Exactly solvable pieces for the spin-1/2 Heisenberg model on the staggered dimer square lattice, J = (1/4, 1, 1/2)

Spins 1/2 sit on the infinite staggered dimer square lattice. Its 2D cell has two sites (A1, A2), and A2(−1,1) is A2 shifted by (−1,1) cells. Each cell's four bonds form three symmetry classes:
class 1, J₁ = 1/4: A1–A2 (making dimers)
class 2, J₂ = 1: A1–A2(−1,1) (making dimers)
class 3, J₃ = 1/2: A1–A2(−1,0), A1–A2(0,1) (making chains)
H = Σ J Sᵢ·Sⱼ counts each bond once, with ħ = 1. Bound the ground-state energy per site, e.

Decimal bounds are rounded outwards (lower ones down, upper ones up). Gaps and percentages come from the printed numbers.

Let cₖ be the mean of ⟨S·S⟩ over class k. The classes have 1/2, 1/2 and 1 bonds per site, so e = (1/8)c₁ + (1/2)c₂ + (1/2)c₃. An operator inequality on a small piece, averaged over its symmetry copies, constrains c₁, c₂ and c₃ in any state. Minimizing e under such constraints gives a lower bound. A piece's sites are numbered as listed, and a sum of spins shares its letter with its quantum number.

Single bonds allow −3/4 ≤ c₁, c₂, c₃ ≤ 1/4, so e ≥ −27/32, with the optimum c = (−3/4, −3/4, −3/4).

Stars.
(a) On the two-arm star {A1, A2, A2(−1,1)}, K = S₂+S₃ and T = S₁+K give S₁·K = (1/2)T(T+1) − (1/2)K(K+1) − 3/8, with minimum −1 at (K, T) = (1, 1/2) (next 0 at (0, 1/2), then 1/2 at (1, 3/2)). Its bonds 1–2 (class 1) and 1–3 (class 2) give c₁ + c₂ ≥ −1, which the last optimum's −3/2 violates.
(b) The two-arm star {A1, A2(−1,0), A2(−1,1)} has the levels of (a). Its bonds 1–3 (class 2) and 1–2 (class 3) give c₂ + c₃ ≥ −1, which the last optimum's −3/2 violates.
(c) On the three-arm star {A1, A2(−1,0), A2(0,1), A2(−1,1)}, K = S₂+S₃+S₄ and T = S₁+K give S₁·K = (1/2)T(T+1) − (1/2)K(K+1) − 3/8, with minimum −5/4 at (K, T) = (3/2, 1) (next −3/4 at (1/2, 0), then 1/4 at (1/2, 1)). Its bonds 1–4 (class 2) and 1–2, 1–3 (class 3) give c₂ + 2c₃ ≥ −5/4, which the last optimum's −9/4 violates.
By (a), (b) and (c), e = (1/8)(c₁ + c₂) + (1/4)(c₂ + c₃) + (1/8)(c₂ + 2c₃) ≥ −1/8 − 1/4 − 5/32 = −17/32, now at c = (−1/4, −3/4, −1/4).

Complete multipartite pieces.
(d) On the square {A1, A1(1,0), A2, A2(0,1)} (opposite corners first), K = S₁+S₂, L = S₃+S₄ and T = K+L give K·L = (1/2)T(T+1) − (1/2)L(L+1) − (1/2)K(K+1), with minimum −2 at (K, L, T) = (1, 1, 0) (next −1 at (1, 1, 1)). Its bonds 1–3 (class 1), 2–4 (class 2) and 1–4, 2–3 (class 3) give c₁ + c₂ + 2c₃ ≥ −2, which the last optimum's −3/2 satisfies.
They gain nothing, as c = (−1/4, −3/4, −1/4) still satisfies the one inequality kept for these pieces.

Trial states give upper bounds.
Put A2 down and A1 up in every cell. Then 1 of 1, 1 of 1 and 2 of 2 bonds are antiparallel, so c = (−1/4, −1/4, −1/4) and e ≤ −9/32 = −0.28125.
On each antiparallel bond of class 2, with i up and j down, now apply exp(−2iθ SˣᵢSʸⱼ), and write s = sin θ, u = cos θ. These gates commute, and a partner of spin S shortens a site's mean spin by u^(2S). Summing 2S over a site's partners gives m = 1. With g = uᵐ⁻¹, a gated bond's ⟨S·S⟩ is multiplied by gᵢgⱼ + s(gᵢ + gⱼ), and any other's by u^(2S) for each partner that its ends don't share:
  c₁ = −(1/4)u²
  c₂ = −1/4 − (1/2)s
  c₃ = −(1/4)u²
At s = 0.8, c ≈ (−0.09, −0.65, −0.09) and e ≤ −0.3812.
Or isolate the bond {A1, A2(−1,1)}, repeated in every cell. Rotation-averaged ground states make all other bonds vanish. So e ≤ (−3/4)/2 = −3/8 = −0.375.

Each row keeps the pieces above it, except in the last column. Gaps run from the exact fractions above to the −0.3812 of the gated state, relative to its magnitude.
pieces added | inequalities kept for these pieces (the strongest for each left side) | e ≥ | gap | e ≥ from these and single bonds
single bonds | 6 | −0.8438 | 121% | −0.8438
stars | 8 | −0.5313 | 39% | −0.5313
complete multipartite pieces | 1 | −0.5313 | 39% | −0.7188
The last column also rests on:
  for complete multipartite pieces, e = (3/8)c₂ + (1/4)c₃ + (1/8)(c₁ + c₂ + 2c₃) ≥ −9/32 − 3/16 − 1/4 = −23/32
Of the inequalities kept in all rows together, five aren't printed above, as no bound in the table needs them.

So −0.5313 ≤ e ≤ −0.3812. The gated state leaves slack 0.2600 in (a), 0.2600 in (b) and 0.4200 in (c). Multiplied by 1/8, 1/4 and 1/8, that is 22%, 43% and 35% of the gap of 0.1501. With e ≤ −0.3812, the inequalities above force c₂ ≤ 0.101; −0.676 ≤ c₃ ≤ 0.051.

Varying J₃ alone also uses:
  2c₃ ≥ −1, from equal weights on the two-arm star {A1, A2(−1,0), A2(0,1)}
  c₁ + c₂ + 2c₃ ≥ −3/2, from equal weights on the four-arm star {A1, A2, A2(−1,0), A2(0,1), A2(−1,1)}
The bound is then a broken line:
J₃ | optimal c | e ≥
0 to 1 | (−1/4, −3/4, −1/4) | −13/32 − (1/4)J₃
1 to 2 | (−1/4, −1/4, −1/2) | −5/32 − (1/2)J₃